Proving the ground-state spin of a square-planar d⁷ complex as the crystal field varies

The cluster has seven orbitals and 11 electrons, with model parameters in eV:
- ion A: orbitals xz, yz, xy, z² and x²−y² at ε = −13.8, with x²−y² raised by 0.5; U = 4, J = 0.8
- ligand L: orbitals z² and x²−y² at ε = 0; no interaction
Each atom has Σ εᵢnᵢ + U Σ nᵢ↑nᵢ↓, plus Kanamori's (U − 5J/2)nᵢnⱼ − 2J Sᵢ·Sⱼ + J(c†ᵢ↑c†ᵢ↓cⱼ↓cⱼ↑ + h.c.) for each pair of its orbitals. The hopping −t Σσ (c†ᵢσ cⱼσ + h.c.) has t = 0.8 for A(z²)–L(z²); t = 1.36 for A(x²−y²)–L(x²−y²). Ligand orbitals are named after the d orbitals whose symmetry they share.

Let H(λ) be this Hamiltonian with λ eV added to the levels of A(z²) and A(x²−y²). E(S) is the finite model's lowest energy with 11 electrons and total spin S. Which spin is lowest at each point of 1 ≤ λ ≤ 3?

Lower bounds are rounded down, intervals where the spin is proved are rounded inwards, and those that contain a crossing outwards. Percentages come from the printed intervals.

Values on a grid prove nothing in between, but each E is a minimum of functions linear in λ, and so is concave. It therefore lies above the chord through any two lower bounds, between their points, and below the straight line ⟨H(λ)⟩ of any one trial state, whose slope is that state's occupation of the raised orbitals. The lower bounds below come from verified Cholesky factorizations (the numbers of multiplets are 112 for S = 1/2 and 35 for S = 3/2; 0.06 s in all), and the lines from the lowest state at each point, rounded upwards.

λ | E(1/2) ≥ | line above E(1/2) | E(3/2) ≥ | line above E(3/2)
1 | −49.3914 | −50.8254 + 1.4341λ | −49.8297 | −51.9348 + 2.1052λ
1.6 | −48.5558 | −50.7217 + 1.3538λ | −48.5730 | −51.9089 + 2.0851λ
1.623 | −48.5247 | −50.7172 + 1.351λ | −48.5250 | −51.9078 + 2.0844λ
3 | −46.7617 | −50.4244 + 1.221λ | −45.6770 | −51.8423 + 2.0552λ

The lines above E(3/2) from λ = 1 and 1.6 meet at λ ≈ 1.28856, at a height of −49.2221. The rival chord, under E(1/2), is at −48.9895 there and clears both ends too, so S = 3/2 on that whole interval. Between λ = 3 and 1.623, the chord under E(3/2) minus the line −50.4244 + 1.221λ above E(1/2) goes from 1.0844 to −0.082283, which gives S = 1/2 from 3 down to 1.721. The points were chosen one at a time, each near the middle of a long stretch that was still open. Using every interval's chords and the lines from its two ends, they decide this much:

point added | proved | share of the range left open
1 and 3 | S = 3/2 on (1, 1.55); S = 1/2 on (1.69, 3) | 7.0%
1.6 | S = 3/2 on (1, 1.621); S = 1/2 on (1.6244, 3) | 0.17%
1.623 | S = 3/2 on (1, 1.6231); S = 1/2 on (1.6237, 3) | 0.030%

The quartet and the doublet cross somewhere in 1.6231 ≤ λ ≤ 1.6237. At λ = 1.623 their lines' slopes are 2.0844 and 1.351, so raising λ favours the doublet.